Building Bazley's bound for ¹A₁, ³B₂ and ¹B₂ in two electrons on charges 1, 1/2 and 1 (isosceles triangle with apex angle 120°, R = 1.5 bohr)

Two electrons move in the continuum around fixed point charges: X(1) and X(3) are each a distance R from X(2), at an angle of 120°, where R = 1.5. In atomic units Ĥ = h₁ + h₂ + 1/r₁₂, with h = −∇²/2 − 1/r_X(1) − (1/2)/r_X(2) − 1/r_X(3). Energies omit the Coulomb energy among the centres, 2·(1/2)/1.5 + 1/2.598 ≈ 1.052. The point group is C2v, with X(1) at (0, 1.30, −0.15), X(2) at (0, 0, 0.60) and X(3) at (0, −1.30, −0.15). In each of the sectors ¹A₁ (totally symmetric), ³B₂ (transforming like y) and ¹B₂, the levels are E₀ ≤ E₁ ≤ …, with each multiplet counted once. Which configurations carry the lower bound on E₀?

Bounds are rounded outwards (lower ones down, upper ones up). Gaps and percentages come from the printed numbers.

The states of h below −0.148 are counted by the eigenvalues above 1 of its Birman–Schwinger kernel. Expanding that in 1518 Sturmians, with a bound on the rest, shows that eigenvalue number 31 is at most 0.966, so there are only 30: 13×a₁ + 7×b₂ + 7×b₁ + 3×a₂. Gaussian orbitals |i⟩ approximate those, and 3×a₁ + 2×b₂ + a₂ + b₁ more, marked °, allow for correlation. Bounds on their residuals prove h ≥ Σ eᵢ|i⟩⟨i| − 0.148(1 − P), where P projects on all 37. These are the main ones used below, with their radius about the centre of charge, their mean inverse distance from each kind of centre (which shows where they sit) and their e:

orbital | √⟨r²⟩ | ⟨1/r_X(1)⟩ | ⟨1/r_X(2)⟩ | e
1a₁ | 1.56 | 0.77 | 0.85 | −1.3608
1b₂ | 2.05 | 0.79 | 0.56 | −0.9668
2a₁ | 2.73 | 0.43 | 0.53 | −0.6329
3a₁ | 4.0 | 0.33 | 0.37 | −0.4962
4a₁ | 3.8 | 0.37 | 0.34 | −0.4010
2b₂ | 5.1 | 0.29 | 0.26 | −0.3739
7a₁ | 7.8 | 0.18 | 0.20 | −0.2541
8a₁ | 8.0 | 0.19 | 0.18 | −0.2174
4b₂ | 9.4 | 0.16 | 0.15 | −0.2038
13a₁ | 13 | 0.11 | 0.12 | −0.1542
14a₁° | 4.2 | 0.77 | 0.56 | −0.0853
9b₂° | 4.6 | 0.67 | 0.49 | −0.0450
16a₁° | 5.5 | 0.48 | 0.61 | 0.0160

Without repulsion a configuration has its bare energy, the sum of its e. A state with an electron outside P is only known to lie above −1.3608 − 0.148 = −1.5088, a ceiling on every bound from these orbitals. Bazley's projection restores part of the repulsion: by Cauchy–Schwarz, 1/r₁₂ is at least the operator that is (Q r₁₂ Q)⁻¹ on a set Q of configurations and 0 elsewhere, so that replacement lowers every level. A bound is set either by an eigenvalue of the matrix inside Q or by something left outside. Q starts from the lowest configuration. Each later step adds the lowest one outside if that holds the bound down, and otherwise the one that gains most at that step. The first few give a certificate: with their bare energies D on a diagonal and a rounded matrix M ≥ Q r₁₂ Q, completing squares in D + M⁻¹ − x leaves as many negative ones as there are eigenvalues below x. That is done with the exact M⁻¹ and shown rounded, without terms under 0.0005, and rounding M and x can leave it a little below the table's row for the same configurations. The conclusions use each table's last row, and not these short certificates.

¹A₁ has 16·17/2 (a₁⊗a₁) + 9·10/2 (b₂⊗b₂) + 8·9/2 (b₁⊗b₁) + 4·5/2 (a₂⊗a₂) = 227 configurations. From above, 256 correlated Gaussians give −2.1588, which leaves 0.5628 to recover from bare (1a₁)².

added to Q | its bare energy | bound set by | E₀ ≥ | recovered
(1a₁)² | −1.3608 − 1.3608 = −2.7216 | Q's matrix | −2.2243 | 88.4%
(1b₂)² | −0.9668 − 0.9668 = −1.9336 | Q's matrix | −2.2140 | 90.2%
1a₁ 3a₁ | −1.3608 − 0.4962 = −1.8570 | Q's matrix | −2.2051 | 91.8%
1a₁ 16a₁° | −1.3608 + 0.0160 = −1.3448 | Q's matrix | −2.2005 | 92.6%
1a₁ 7a₁ | −1.3608 − 0.2541 = −1.6149 | Q's matrix | −2.1971 | 93.2%
1a₁ 13a₁ | −1.3608 − 0.1542 = −1.5150 | Q's matrix | −2.1940 | 93.7%
(2a₁)² | −0.6329 − 0.6329 = −1.2658 | Q's matrix | −2.1922 | 94.1%
all 227 |  | Q's matrix | −2.1754 | 97.1%

For the first three, with x = −2.209:

rows of M | rows of M⁻¹, to four decimals | diagonal of D + M⁻¹ − x
2.02  −0.50  −0.51 | 0.5339  0.0948  0.0609 | 0.0213
−0.50  2.61  0.32 | 0.0948  0.4038  −0.0204 | 0.6792
−0.51  0.32  3.97 | 0.0609  −0.0204  0.2614 | 0.6134

The quadratic form is about 0.679(v₂ + 0.140v₁ − 0.030v₃)² + 0.613(v₃ + 0.104v₁)² + 0.0014v₁². Outside Q nothing is below 1a₁ 2a₁ at −1.9937, so E₀ ≥ −2.209, against the table's −2.2051.

³B₂ has 16·9 (a₁⊗b₂) + 8·4 (b₁⊗a₂) = 176 configurations. From above, 256 correlated Gaussians give −1.9462, which leaves 0.3814 to recover from bare 1a₁ 1b₂.

added to Q | its bare energy | bound set by | E₀ ≥ | recovered
1a₁ 1b₂ | −1.3608 − 0.9668 = −2.3276 | Q's matrix | −1.9771 | 91.9%
1b₂ 3a₁ | −0.9668 − 0.4962 = −1.4630 | Q's matrix | −1.9714 | 93.4%
1b₂ 4a₁ | −0.9668 − 0.4010 = −1.3678 | Q's matrix | −1.9692 | 94.0%
1a₁ 9b₂° | −1.3608 − 0.0450 = −1.4058 | Q's matrix | −1.9675 | 94.4%
1a₁ 2b₂ | −1.3608 − 0.3739 = −1.7347 | Q's matrix | −1.9656 | 94.9%
1b₂ 16a₁° | −0.9668 + 0.0160 = −0.9508 | Q's matrix | −1.9641 | 95.3%
1b₂ 7a₁ | −0.9668 − 0.2541 = −1.2209 | Q's matrix | −1.9626 | 95.7%
all 176 |  | Q's matrix | −1.9520 | 98.5%

For the first three, with x = −1.971:

rows of M | rows of M⁻¹, to four decimals | diagonal of D + M⁻¹ − x
2.86  −0.54  −0.32 | 0.3613  0.0451  0.0278 | 0.0047
−0.54  4.34  −0.02 | 0.0451  0.2360  0.0046 | 0.7440
−0.32  −0.02  4.19 | 0.0278  0.0046  0.2408 | 0.8440

The quadratic form is about 0.844(v₃ + 0.033v₁ + 0.005v₂)² + 0.744(v₂ + 0.060v₁)² + 0.0010v₁². Outside Q nothing is below 1a₁ 2b₂ at −1.7347, so E₀ ≥ −1.971, against the table's −1.9692.

¹B₂ has 16·9 (a₁⊗b₂) + 8·4 (b₁⊗a₂) = 176 configurations. From above, 256 correlated Gaussians give −1.7242, which leaves 0.6034 to recover from bare 1a₁ 1b₂.

added to Q | its bare energy | bound set by | E₀ ≥ | recovered
1a₁ 1b₂ | −1.3608 − 0.9668 = −2.3276 | Q's matrix | −1.7869 | 89.6%
1a₁ 9b₂° | −1.3608 − 0.0450 = −1.4058 | Q's matrix | −1.7812 | 90.6%
1b₂ 4a₁ | −0.9668 − 0.4010 = −1.3678 | Q's matrix | −1.7762 | 91.4%
1b₂ 14a₁° | −0.9668 − 0.0853 = −1.0521 | Q's matrix | −1.7722 | 92.0%
1b₂ 8a₁ | −0.9668 − 0.2174 = −1.1842 | Q's matrix | −1.7691 | 92.6%
1a₁ 2b₂ | −1.3608 − 0.3739 = −1.7347 | Q's matrix | −1.7667 | 93.0%
1a₁ 4b₂ | −1.3608 − 0.2038 = −1.5646 | Q's matrix | −1.7647 | 93.3%
all 176 |  | Q's matrix | −1.7490 | 95.9%

For the first three, with x = −1.777:

rows of M | rows of M⁻¹, to four decimals | diagonal of D + M⁻¹ − x
1.850  −0.355  −0.326 | 0.5587  0.0510  0.0473 | 0.0081
−0.355  3.782  0.115 | 0.0510  0.2693  −0.0039 | 0.6405
−0.326  0.115  3.724 | 0.0473  −0.0039  0.2728 | 0.6820

The quadratic form is about 0.682(v₃ + 0.069v₁ − 0.006v₂)² + 0.640(v₂ + 0.080v₁)² + 0.0007v₁². Outside Q nothing is below 1a₁ 2b₂ at −1.7347, so E₀ ≥ −1.777, against the table's −1.7762.

Taking out of the full Q every configuration with an orbital of one symmetry lowers the bounds by:

orbitals | ¹A₁ | ³B₂ | ¹B₂
a₁ | 0.5462 (to bare (1a₁)²) | 0.3756 (to bare 1a₁ 1b₂) | 0.5786 (to bare 1a₁ 1b₂)
b₂ | 0.0131 | 0.3756 (to bare 1a₁ 1b₂) | 0.5786 (to bare 1a₁ 1b₂)
b₁ | 0.0053 | 0.0013 | 0.0053
a₂ | 0.0004 | 0.0013 | 0.0053

The full bounds took 14 s. In the vector that attains each (uncertified), the slack comes from the projected repulsion and from replacing h by e. Those two parts reach from the unrounded bound up to that vector's own true energy, and so need not add up to the gap to the Gaussians' upper bound. That gap is also given relative to the ionization energy (the ion's ground energy, from a separate trial function, less this level's upper bound: −1.360 + 2.158 = 0.798 for ¹A₁, −1.360 + 1.946 = 0.586 for ³B₂, −1.360 + 1.724 = 0.364 for ¹B₂).

sector | leading weights | true − projected repulsion | ⟨h₁ + h₂⟩ − bare | gap
¹A₁ | (1a₁)² 0.937, (1b₂)² 0.029, 1a₁ 3a₁ 0.022 | 0.5068 − 0.4892 = 0.0176 | 0.0032 | 0.0166 (2.1%)
³B₂ | 1a₁ 1b₂ 0.979, 1a₁ 2b₂ 0.0066, 1b₂ 3a₁ 0.0058 | 0.3615 − 0.3582 = 0.0033 | 0.0033 | 0.0058 (0.99%)
¹B₂ | 1a₁ 1b₂ 0.875, 1a₁ 2b₂ 0.084 | 0.5172 − 0.4910 = 0.0262 | 0.0082 | 0.0248 (6.8%)